Lehmann's bounds on three ¹Σ⁺ levels of BeHe₂⁶⁺ (line with spacings R and 2R, R = 1 bohr)

Two electrons move in the continuum around fixed nuclei: Be, He(1) and He(2) lie on a line in that order, with spacings R and 2R, where R = 1. In atomic units Ĥ = h₁ + h₂ + 1/r₁₂, with h = −∇²/2 − 4/r_Be − 2/r_He(1) − 2/r_He(2). Energies omit the nuclear repulsion, 8/1 + 4/2 + 8/3 ≈ 12.667. The point group is C∞v, of whose rotations about the z axis only multiples of 45° are used to sort the states. In the sector ¹Σ⁺ (totally symmetric), the levels are E₀ ≤ E₁ ≤ …, with each multiplet counted once. Enclose the lowest few together.

Energy bounds are rounded outwards (lower ones and ρ down, upper ones up), and certified gaps are rounded up. Heights above E₀ and their percentages come from the printed bounds.

The states of h below −1.38 are counted by the eigenvalues above 1 of its Birman–Schwinger kernel. Expanding that in 1950 Sturmians, with a bound on the rest, shows that eigenvalue number 34 is at most 0.984, so there are only 33: 11×σ + 7×π + 3×δ + φ. Gaussian orbitals |i⟩ approximate those, and 4×σ + 2×π more allow for correlation. Bounds on their residuals prove h ≥ Σ eᵢ|i⟩⟨i| − 1.38(1 − P), where P projects on all 41. These are the main ones used below, with their radius about the centre of charge, their mean inverse distance from each kind of centre (which shows where they sit) and their e:

orbital | √⟨r²⟩ | ⟨1/r_Be⟩ | ⟨1/r_He(1)⟩ | ⟨1/r_He(2)⟩ | e
1σ | 1.05 | 3.95 | 1.07 | 0.34 | −10.762
2σ | 0.745 | 1.23 | 2.32 | 0.48 | −6.338
3σ | 1.96 | 0.41 | 0.61 | 1.89 | −4.412
4σ | 1.9 | 1.08 | 0.65 | 0.34 | −3.735
5σ | 1.6 | 0.86 | 0.92 | 0.76 | −3.056
6σ | 2.0 | 0.65 | 0.81 | 0.52 | −2.856
7σ | 3.0 | 0.37 | 0.45 | 0.55 | −2.134

Without repulsion a configuration has its bare energy, the sum of its e. A state with an electron outside P is only known to lie above −10.762 − 1.38 = −12.142, a ceiling on every bound from these orbitals. Bazley's projection restores part of the repulsion: by Cauchy–Schwarz, 1/r₁₂ is at least the operator that is (Q r₁₂ Q)⁻¹ on a set Q of configurations and 0 elsewhere, so that replacement lowers every level.

Alone in Q, a configuration is lifted by 1/⟨r₁₂⟩, which is less than its true ⟨1/r₁₂⟩, while the others stay at their bare energies. The lowest few are:

sector | configuration | bare | ⟨r₁₂⟩ | bare + 1/⟨r₁₂⟩ | ⟨1/r₁₂⟩
¹Σ⁺ | (1σ)² | −10.762 − 10.762 = −21.524 | 0.5575 | −19.73 | 2.46
¹Σ⁺ | 1σ 2σ | −10.762 − 6.338 = −17.100 | 1.069 | −16.16 | 1.26
¹Σ⁺ | 1σ 3σ | −10.762 − 4.412 = −15.174 | 2.772 | −14.81 | 0.417
¹Σ⁺ | 1σ 4σ | −10.762 − 3.735 = −14.497 | 1.374 | −13.77 | 1.03
¹Σ⁺ | 1σ 5σ | −10.762 − 3.056 = −13.818 | 1.772 | −13.25 | 0.854
¹Σ⁺ | 1σ 6σ | −10.762 − 2.856 = −13.618 | 2.026 | −13.12 | 0.639
¹Σ⁺ | 1σ 7σ | −10.762 − 2.134 = −12.896 | 3.335 | −12.60 | 0.371

That projection supplies a ρ ≤ Eₙ. Take the lowest n Ritz functions ψ of K correlated Gaussians, with upper bounds λ and residuals r = (Ĥ − λ)ψ. If their matrix of (Ĥ − x)(Ĥ − ρ) has k negative eigenvalues, then at least k levels lie between x and ρ, so Eₙ₋ₖ > x. That is Lehmann's bound. Even with half its kinetic energy, h is certified to stay above −22. So with T the electrons' kinetic energy and any s > 0, Ĥ + c ≥ (T + s)/2 for c = 44 + s/2. Dividing the product by Ĥ + c gives a weighted bound, in which (ρ + c)μ takes the place of ‖r‖² when x is near λ, for a certified μ ≥ 2⟨r|(T + s)⁻¹|r⟩. For comparison, "one by one" estimates the gap from applying that to single functions from the top down, each taking as its ρ the better of the result for the level above and Bazley's bound on it.

¹Σ⁺ has 15·16/2 (σ⊗σ) + 9·10/2 (π⊗π) + 3·4/2 (δ⊗δ) + 1·2/2 (φ⊗φ) = 172 configurations. With Q made from the lowest orbitals:

orbitals | size of Q | E₀ ≥ | E₁ ≥ | E₂ ≥ | E₃ ≥
1 | 1 | −19.731 | −17.100 | −15.174 | −14.497
2 | 3 | −19.687 | −16.113 | −15.174 | −14.497
3 | 6 | −19.686 | −16.102 | −14.801 | −14.497
5 | 7 | −19.680 | −16.100 | −14.801 | −14.497
7 | 16 | −19.637 | −16.070 | −14.785 | −13.728
12 | 25 | −19.627 | −16.059 | −14.784 | −13.721
18 | 47 | −19.616 | −16.056 | −14.781 | −13.694
33 | 101 | −19.608 | −16.045 | −14.780 | −13.690
37 | 134 | −19.521 | −16.028 | −14.778 | −13.640
41 | 172 | −19.431 | −15.964 | −14.772 | −13.624

Take n = 3, ρ = −13.624, s = 10 and c = 49. In brackets is each Ritz value's gap to its weighted lower bound, with both rounded outwards:

K | λ₀ | λ₁ | λ₂ | seconds
12 | −19.047 (1.990) | −15.669 (4.865) | −14.592 (4.745) | 0.7
24 | −19.148 (0.363) | −15.816 (1.282) | −14.684 (1.885) | 1.1
48 | −19.167 (0.077) | −15.847 (0.236) | −14.716 (0.367) | 2.5
96 | −19.1716 (0.0060) | −15.854 (0.027) | −14.720 (0.071) | 6.3
192 | −19.17192 (0.00062) | −15.8551 (0.0030) | −14.7217 (0.0073) | 22
384 | −19.171956 (0.000069) | −15.85517 (0.00033) | −14.72179 (0.00072) | 94

At K = 384, the certified gaps compare with the estimates from the matrix's diagonal alone:

level | ‖r‖²/(ρ − λ) | unweighted gap | μ(ρ + c)/(ρ − λ) | weighted gap | one by one
E₀ | 1.26/5.547956 ≈ 0.23 | 0.23 | 1.07×10⁻⁵·35.376/5.547956 ≈ 6.8×10⁻⁵ | 0.000069 | 0.00011
E₁ | 1.37/2.23117 ≈ 0.61 | 0.62 | 2.01×10⁻⁵·35.376/2.23117 ≈ 0.00032 | 0.00033 | 0.00061
E₂ | 1.26/1.09779 ≈ 1.1 | 1.2 | 2.19×10⁻⁵·35.376/1.09779 ≈ 0.00071 | 0.00072 | 0.00071

level | leading configurations (uncertified) | best enclosure | height above E₀
E₀ | (1σ)² 97% | [−19.172025, −19.171956] | —
E₁ | 1σ 2σ 95% | [−15.85550, −15.85517] | [3.316456, 3.316855] (±0.0060%)
E₂ | 1σ 3σ 97% | [−14.72251, −14.72179] | [4.449446, 4.450235] (±0.0089%)